⁷⁷Sr in the p3/2–f5/2–p1/2 shell model with a Gaussian force, spin 1/2

⁷⁷Sr is modelled as ten protons and eleven neutrons outside an inert ⁵⁶Ni core, in the finite basis of the orbits 1p3/2, 0f5/2 and 1p1/2 at ε = 0, 0.8 and 1.1 MeV. They interact only through the force v exp(−r₁₂²/b²), for oscillator orbitals of length b, with v = −36, −24, 0 and 0 MeV in triplet-even, singlet-even, triplet-odd and singlet-odd states. Bound E, the lowest of the 19 levels with spin I = 1/2.

After allowing for any numerical error, bounds are rounded outwards (lower ones down, upper ones up). Gaps come from the printed numbers, and each set of other percentages is rounded to sum to 100%, counting any unlisted rest.

Diagonal elements of the interaction V, in MeV:
p3/2–p3/2, J = 0…3: −1.47, −1.39, −0.47, −2.10
p3/2–f5/2, J = 1…4: −2.56, −1.34, −0.94, −1.25 (T = 0) and 0, −0.16, −0.10, −0.66 (T = 1)
p3/2–p1/2, J = 1, 2: −2.36, −2.10 (T = 0) and 0, −0.94 (T = 1)
f5/2–f5/2, J = 0…5: −1.19, −1.39, −0.48, −0.97, −0.20, −2.03
f5/2–p1/2, J = 2, 3: −0.85, −1.76 (T = 0) and −0.57, −0.08 (T = 1)
p1/2–p1/2, J = 0, 1: −0.74, −1.68
Between J = 0 pairs in p3/2, f5/2, p1/2, V ≈ [−1.47, −0.46, −1.04; −0.46, −1.19, −0.32; −1.04, −0.32, −0.74].

Average over all determinants of protons (p3/2)⁴ (f5/2)⁶, neutrons (p3/2)⁴ (f5/2)⁶ (p1/2)¹. Pair counts times means of the unrounded V, isospin 0 then 1, are 10·(−1.8890) + 18·(−0.6356) for p3/2–p3/2, 24·(−1.3429) + 72·(−0.3098) for p3/2–f5/2, 2·(−2.1993) + 6·(−0.5847) for p3/2–p1/2, 21·(−1.5857) + 45·(−0.3604) for f5/2–f5/2 and 3·(−1.3814) + 9·(−0.2842) for f5/2–p1/2. With Σε = 10.7, this centroid, taken without regard to spin, is −138.29.

H is the sum over 210 pairs of V + (ε₁ + ε₂)/20, whose lowest eigenvalues, with their (J, T), are at least −3.484 (1, 0), −3.224 (1, 0), −2.493 (2, 0), −2.449 (3, 0) and −2.416 (0, 1). So E ≥ 210·(−3.484) ≥ −731.64. By Sasaki's bound one pair state holds at most (21 − 1)/2 = 10 pairs, so filling the multiplets gives E ≥ 30·(−3.484) + 30·(−3.224) + 50·(−2.493) + 70·(−2.449) + 30·(−2.416) ≥ −569.80.

Minimizing ⟨H⟩ over two-body density matrices that obey necessary conditions gives a lower bound. Coupled to good angular momentum, the matrix has 63 entries, with ⟨I²⟩ = 3/4 and ⟨T²⟩ ≥ 3/4. D, Q and G require ⟨O†O⟩ ≥ 0 for O = aa, a†a† and a†a, and T1 and T2 require ⟨O†O + OO†⟩ ≥ 0 for a†a†a† and a†a†a, in blocks labelled by the rank and isospin of O. Where a row's optimum clearly violates a block not yet imposed, one is named.
conditions | blocks, largest size | E ≥ | gap | violated eigenvalue | time
D | 10, 5 | −468.43 | 3996% | G(1, 0): −29 | 30 ms
DQ | 20, 5 | −148.31 | 24% | G(3, 0): −0.042 | 50 ms
DG | 22, 8 | −151.00 | 58% | Q(2, 0): −0.14 | 80 ms
DQG | 32, 8 | −148.00 | 20% | T2(1/2, 1/2): −0.040 | 90 ms
+T1 | 45, 22 | −148.00 | 20% | T2(1/2, 1/2): −0.040 | 0.2 s
+T2 | 60, 66 | −147.87 | 19% | – | 1 s
From above, diagonalization (128 states, 0.2 s) gives −146.35. So −147.87 ≤ E ≤ −146.35 MeV, with the lower bound from the +T2 row, whose own certificate isn't printed. Gaps to that upper bound are shares of 8.06 MeV, the trial state's gain below the centroid.

In the trial state, the DQG certificate's squares make up its gap of 1.65 MeV (G 84%, Q 16%). Of its 12 G blocks, these matter most. Listed, from unrounded values, are the lowest eigenvalue at the DQ optimum, the MeV lost if the block is dropped, its squares' value in the trial state, and the main transitions in its leading square.
block | eigenvalue | loss | value | transitions
(3, 0) | −0.04 | 0.097 | 1.09 | 56% f5/2→p3/2, 38% f5/2→f5/2, 5% p3/2→p3/2
(1, 0) | −0.01 | 0.054 | 0.11 | 63% p3/2→p3/2, 19% f5/2→p3/2, 17% f5/2→f5/2

The orbits' occupations (uncertified), and the number of pairs in the fullest J = 0 isotriplet:
optimum | p3/2 | f5/2 | p1/2 | pairs
DQ | 7.87 | 9.19 | 3.93 | 3.30
DQG | 7.95 | 9.11 | 3.94 | 3.15
+T1 | 7.95 | 9.11 | 3.94 | 3.15
+T2 | 7.95 | 9.10 | 3.95 | 3.10
diagonalization | 7.94 | 9.38 | 3.69 | 2.95

With ⟨H⟩ ≤ −146.35 added, the last rung proves that the lowest state has, on average, 7.29 to 8.00 nucleons in p3/2, 8.99 to 10.06 in f5/2 and 3.20 to 4.00 in p1/2. So f5/2 holds at least 1.94 fewer than the 12 of simple filling.